Temple's inequality for the spin-1/2 XXZ model on a graph of five sites and five bonds

The bonds ⟨ij⟩ are 1–2, 2–3, 2–4, 2–5, 4–5. H = Σ J [Δ SᵢᶻSⱼᶻ − SᵢˣSⱼˣ − SᵢʸSⱼʸ], in the sector whose total Sᶻ is N below its maximum. Enclose the lowest eigenvalue E₀ for
  (a) N = 2; J = 4; Δ = −2
  (b) N = 2; J = 4; Δ = 1
  (c) N = 2; J = 4; Δ = 4

Bounds on energies and overlaps are rounded outwards (lower ones down, upper ones up). Percentages come from the rounded numbers as printed.

(a) No off-diagonal element is positive, so by Perron–Frobenius some ground state is nonnegative and has every symmetry. Up to the site permutations (1 3) and (4 5), the amplitudes (with their weights) are ψ₁ on ↓↓↑↑↑ (2), ψ₂ on ↓↑↓↑↑ (1), ψ₃ on ↓↑↑↓↑ (4), ψ₄ on ↑↓↑↓↑ (2), ψ₅ on ↑↑↑↓↓ (1). The weight w counts the configurations that share an amplitude. H is symmetric for the squared norm Σ wψ², and ⟨H⟩ = Σ wψ(Hψ)/Σ wψ². On the amplitudes, H acts as
  (Hψ)₁ = 2ψ₁ − 2ψ₂ − 4ψ₃
  (Hψ)₂ = −4ψ₁ − 2ψ₂
  (Hψ)₃ = −2ψ₁ − 2ψ₄
  (Hψ)₄ = −4ψ₃ + 4ψ₄ − 2ψ₅
  (Hψ)₅ = −4ψ₄ − 2ψ₅

Delete row and column 3. What is left maps (2, 5, 1, 3) to (−6, −18, −2, −10), so none of its levels is below the smallest entry-by-entry ratio of the second vector to the first (Barta). By interlacing, the second level of these equations is at least β = −18/5. Then ⟨(H − E₀)(H − β)⟩ ≥ 0 gives E₀ ≥ ⟨H⟩ − σ²/(β − ⟨H⟩), for a state of variance σ² with ⟨H⟩ < β (Temple), while E₀ ≤ ⟨H⟩.

ψ = (2, 3, 1, 1, 2) has Hψ = (−6, −14, −6, −4, −8), and
  ⟨ψ|ψ⟩ = 8 + 9 + 4 + 2 + 4 = 27
  ⟨ψ|Hψ⟩ = −24 − 42 − 24 − 8 − 16 = −114
  ⟨Hψ|Hψ⟩ = 72 + 196 + 144 + 32 + 64 = 508
So ⟨H⟩ = −114/27 = −38/9 ≤ −4.2222 and σ² = 508/27 − (114/27)² ≈ 0.9877. In terms of the three sums, Temple's bound is (β⟨ψ|Hψ⟩ − ⟨Hψ|Hψ⟩)/(β⟨ψ|ψ⟩ − ⟨ψ|Hψ⟩), so E₀ ≥ [−(18/5)·(−114) − 508]/[−(18/5)·27 + 114] = −122/21 ≥ −5.8096.

ψ = (7, 12, 5, 4, 7) has Hψ = (−30, −52, −22, −18, −30), and
  ⟨ψ|ψ⟩ = 98 + 144 + 100 + 32 + 49 = 423
  ⟨ψ|Hψ⟩ = −420 − 624 − 440 − 144 − 210 = −1838
  ⟨Hψ|Hψ⟩ = 1800 + 2704 + 1936 + 648 + 900 = 7988
So ⟨H⟩ = −1838/423 ≤ −4.3451 and σ² = 7988/423 − (1838/423)² ≈ 0.0038. Then E₀ ≥ [−(18/5)·(−1838) − 7988]/[−(18/5)·423 + 1838] = −857/197 ≥ −4.3503. This state's squared overlap with the ground state is at least (β − ⟨H⟩)/(β − E₀) (Eckart), and so by the lower bound at least 0.993.

Hence −4.3503 ≤ E₀ ≤ −4.3451, a gap of 0.22% of the trial energy's depth below the best unsymmetrized configuration (at −2). Numerically (uncertified) E₀ ≈ −4.34591, so the lower bound has 84% of the slack.

(b) Now
  (Hψ)₁ = −ψ₁ − 2ψ₂ − 4ψ₃
  (Hψ)₂ = −4ψ₁ + ψ₂
  (Hψ)₃ = −2ψ₁ − 3ψ₃ − 2ψ₄
  (Hψ)₄ = −4ψ₃ − 5ψ₄ − 2ψ₅
  (Hψ)₅ = −4ψ₄ + ψ₅

Delete row and column 4. What is left maps (4, 3, 3, 1) to (−22, −13, −17, 1), so β = −17/3.

ψ = (1, 1, 2, 4, 2) has Hψ = (−11, −3, −16, −32, −14), and
  ⟨ψ|ψ⟩ = 2 + 1 + 16 + 32 + 4 = 55
  ⟨ψ|Hψ⟩ = −22 − 3 − 128 − 256 − 28 = −437
  ⟨Hψ|Hψ⟩ = 242 + 9 + 1024 + 2048 + 196 = 3519
So ⟨H⟩ = −437/55 ≤ −7.9454 and σ² = 3519/55 − (437/55)² ≈ 0.8516. Then E₀ ≥ [−(17/3)·(−437) − 3519]/[−(17/3)·55 + 437] = −391/47 ≥ −8.3192.

ψ = (4, 2, 6, 11, 5) has Hψ = (−32, −14, −48, −89, −39), and
  ⟨ψ|ψ⟩ = 32 + 4 + 144 + 242 + 25 = 447
  ⟨ψ|Hψ⟩ = −256 − 28 − 1152 − 1958 − 195 = −3589
  ⟨Hψ|Hψ⟩ = 2048 + 196 + 9216 + 15842 + 1521 = 28823
So ⟨H⟩ = −3589/447 ≤ −8.0290 and σ² = 28823/447 − (3589/447)² ≈ 0.0148. Then E₀ ≥ [−(17/3)·(−3589) − 28823]/[−(17/3)·447 + 3589] = −1591/198 ≥ −8.0354. This state's squared overlap with the ground state is at least 0.997.

Hence −8.0354 ≤ E₀ ≤ −8.0290, a gap of 0.13% of the trial energy's depth below the best unsymmetrized configuration (at −3). Numerically E₀ ≈ −8.03105, so the lower bound has 68% of the slack.

(c) Now
  (Hψ)₁ = −4ψ₁ − 2ψ₂ − 4ψ₃
  (Hψ)₂ = −4ψ₁ + 4ψ₂
  (Hψ)₃ = −2ψ₁ − 6ψ₃ − 2ψ₄
  (Hψ)₄ = −4ψ₃ − 14ψ₄ − 2ψ₅
  (Hψ)₅ = −4ψ₄ + 4ψ₅

Delete row and column 4. What is left maps (5, 2, 4, 1) to (−40, −12, −34, 4), so β = −17/2.

ψ = (0, 0, 1, 4, 1) has Hψ = (−4, 0, −14, −62, −12), and
  ⟨ψ|ψ⟩ = 4 + 32 + 1 = 37
  ⟨ψ|Hψ⟩ = −56 − 496 − 12 = −564
  ⟨Hψ|Hψ⟩ = 32 + 784 + 7688 + 144 = 8648
So ⟨H⟩ = −564/37 ≤ −15.2432 and σ² = 8648/37 − (564/37)² ≈ 1.3733. Then E₀ ≥ [−(17/2)·(−564) − 8648]/[−(17/2)·37 + 564] = −7708/499 ≥ −15.4469.

ψ = (1, 0, 3, 13, 3) has Hψ = (−16, −4, −46, −200, −40), and
  ⟨ψ|ψ⟩ = 2 + 36 + 338 + 9 = 385
  ⟨ψ|Hψ⟩ = −32 − 552 − 5200 − 120 = −5904
  ⟨Hψ|Hψ⟩ = 512 + 16 + 8464 + 80000 + 1600 = 90592
So ⟨H⟩ = −5904/385 ≤ −15.3350 and σ² = 90592/385 − (5904/385)² ≈ 0.1397. Then E₀ ≥ [−(17/2)·(−5904) − 90592]/[−(17/2)·385 + 5904] ≥ −15.3556. This state's squared overlap with the ground state is at least 0.996.

Hence −15.3556 ≤ E₀ ≤ −15.3350, a gap of 0.62% of the trial energy's depth below the best unsymmetrized configuration (at −12). Numerically E₀ ≈ −15.3427, so the lower bound has 63% of the slack.